Order of two Bloch levels at k = (1/2, −1/2) in an oblique lattice with plane group p2

A particle in the infinite continuum has H = −∇² + V, with

V = −0.6 C₁ + 0.4 C₂
C₁ = cos y
C₂ = cos(x − y)

The coordinates are the phases bᵢ·r of the cell's reciprocal basis, so ∇² = ∂x² + 0.5∂x∂y + 1.25∂y², with energies in units of ħ²b₁²/2m. Reciprocal vectors G = (h, j) have integer entries, and |G|² = h² + 0.5hj + 1.25j².

At Bloch vector k = (1/2, −1/2), sector A is odd under (x, y) → (−x, −y). Sector B is even under (−x, −y). Bound their lowest levels, E_A and E_B, and Δ = E_B − E_A.

Bounds are rounded outwards (lower ones down, upper ones up). Percentages and bounds on Δ come from the printed numbers.

Term by term, V ≥ v = −(0.6×1 + 0.4×1) = −1.

Sector A has symmetrized waves of kinetic energy 0.4375, 0.6875, 2.1875, …, of which six are needed.

function | kinetic energy t | mean square
f₁ = sin(x/2 − y/2) | 0.4375 | 1/2
f₂ = sin(x/2 + y/2) | 0.6875 | 1/2
f₃ = sin(3x/2 − y/2) | 2.1875 | 1/2
f₄ = sin(x/2 − 3y/2) | 2.6875 | 1/2
f₅ = sin(x/2 + 3y/2) | 3.4375 | 1/2
f₆ = sin(3x/2 − 3y/2) | 3.9375 | 1/2

C₁f₁ = (1/2) f₂ + (1/2) f₄
C₂f₁ = −(1/2) f₁ + (1/2) f₆
Vf₁ = −0.2 f₁ − 0.3 f₂ − 0.3 f₄ + 0.2 f₆
C₁f₂ = (1/2) f₁ + (1/2) f₅
C₂f₂ = (1/2) f₃ − (1/2) f₄
Vf₂ = −0.3 f₁ + 0.2 f₃ − 0.2 f₄ − 0.3 f₅

So f₁ has energy θ = 0.4375 − 0.2 = 0.2375, and squared couplings (after normalization) w₂ = 0.3² = 0.09, w₄ = 0.3² = 0.09 and w₆ = 0.2² = 0.04. Orthogonal to f₁ and f₂, H ≥ t + v ≥ 2.1875 − 1 = 1.1875. So E = −0.014 is a lower bound if the Schur complement of H − E on f₁ and f₂ is nonnegative. Each other function lowers that by at most the product of its couplings over t + v − E, which leaves 1/2 × [[a, b], [b, c]], with
a = 0.2515 − 0.09/1.7015 − 0.04/2.9515 ≥ 0.185
c = 0.7015 − 0.04/1.2015 − 0.04/1.7015 − 0.09/2.4515 ≥ 0.6079
|b| = |−0.3 − 0.06/1.7015| ≤ 0.3353
As a > 0 and ac ≥ b², E_A ≥ −0.014. From above, f₁ + u f₂ has energy (0.2375 − 0.6 u + 0.6875 u²)/(1 + u²), and u = 0.5 gives E_A ≤ 0.088.

Sector B starts at t = 0.4375, 0.6875, 2.1875, …, of which six are needed.

function | t | mean square
g₁ = cos(x/2 − y/2) | 0.4375 | 1/2
g₂ = cos(x/2 + y/2) | 0.6875 | 1/2
g₃ = cos(3x/2 − y/2) | 2.1875 | 1/2
g₄ = cos(x/2 − 3y/2) | 2.6875 | 1/2
g₅ = cos(x/2 + 3y/2) | 3.4375 | 1/2
g₆ = cos(3x/2 − 3y/2) | 3.9375 | 1/2

C₁g₁ = (1/2) g₂ + (1/2) g₄
C₂g₁ = (1/2) g₁ + (1/2) g₆
Vg₁ = 0.2 g₁ − 0.3 g₂ − 0.3 g₄ + 0.2 g₆
C₁g₂ = (1/2) g₁ + (1/2) g₅
C₂g₂ = (1/2) g₃ + (1/2) g₄
Vg₂ = −0.3 g₁ + 0.2 g₃ + 0.2 g₄ − 0.3 g₅

Here θ = 0.4375 + 0.2 = 0.6375, and w₂ = 0.3² = 0.09, w₄ = 0.3² = 0.09 and w₆ = 0.2² = 0.04. Keeping g₁ and g₂, with E = 0.3 below 2.1875 − 1:
a = 0.3375 − 0.09/1.3875 − 0.04/2.6375 ≥ 0.257
c = 0.3875 − 0.04/0.8875 − 0.04/1.3875 − 0.09/2.1375 ≥ 0.271
|b| = |−0.3 + 0.06/1.3875| ≤ 0.257
As a > 0 and ac ≥ b², E_B ≥ 0.3. From above, g₁ + u g₂ has energy (0.6375 − 0.6 u + 0.6875 u²)/(1 + u²), and u = 0.92 gives E_B ≤ 0.37.

So far 0.212 ≤ Δ ≤ 0.384, which already puts A lower. Now let P project on a sector's n functions of least kinetic energy, listed above or not. Ritz's upper bound ignores the rest. Schur's lower bound keeps the couplings to them, but lowers V to −1 among them. Aronszajn's lowers W = V + 1 ≥ 0 to WP(PWP)⁻¹PW, and also bounds the second level, which Temple's inequality needs.

sector | n | Ritz (upper) | Schur | Aronszajn | Temple | (upper − best lower)/splitting | time
A | 1 | 0.24 | −0.46 | −0.36 | −2.90 | 196% | 3 ms
A | 3 | 0.084 | −0.013 | 0.002 | −0.183 | 27% | 3 ms
A | 7 | 0.02037 | 0.01971 | 0.01975 | 0.01465 | 0.20% | 3 ms
A | 16 | 0.0198012 | 0.0198000 | 0.0198001 | 0.0197814 | 0.00036% | 3 ms
B | 1 | 0.64 | −0.41 | −0.34 | no bound | 320% | 3 ms
B | 3 | 0.352 | 0.315 | 0.317 | 0.176 | 11% | 3 ms
B | 7 | 0.32659 | 0.32640 | 0.32641 | 0.32424 | 0.059% | 3 ms
B | 16 | 0.32642730 | 0.32642712 | 0.32642712 | 0.32642264 | 5.9×10⁻⁵% | 3 ms

Hence 0.30662592 ≤ Δ ≤ 0.30662720, and A is lower. Among all the levels at this k (uncertified), E_A is band 1 and E_B is band 2.

First-order perturbation theory gives Δ = 0.4. Second order gives 0.2375 − 0.09/0.25 − 0.09/2.25 − 0.04/3.5 ≈ −0.174 for A, which is provably too low, by about 63% of |Δ|. For B it gives 0.6375 − 0.09/0.25 − 0.09/2.25 − 0.04/3.5 ≈ 0.226, which is provably too low, by about 33% of |Δ|.

Against E_A ≈ 0.0198002 (from a more precise calculation), at n = 7 the Ritz value, 0.0203685, is 0.0005683 too high and the Schur bound, 0.0197176, is 0.0000826 too low. The omitted part of the state has mean kinetic energy 7.8 and mean potential −0.05 (uncertified), where the bound assumes −1. Giving every omitted function the least of their kinetic energies, 5.9375, makes the Schur bound 0.0194688, which multiplies its error by 4.0.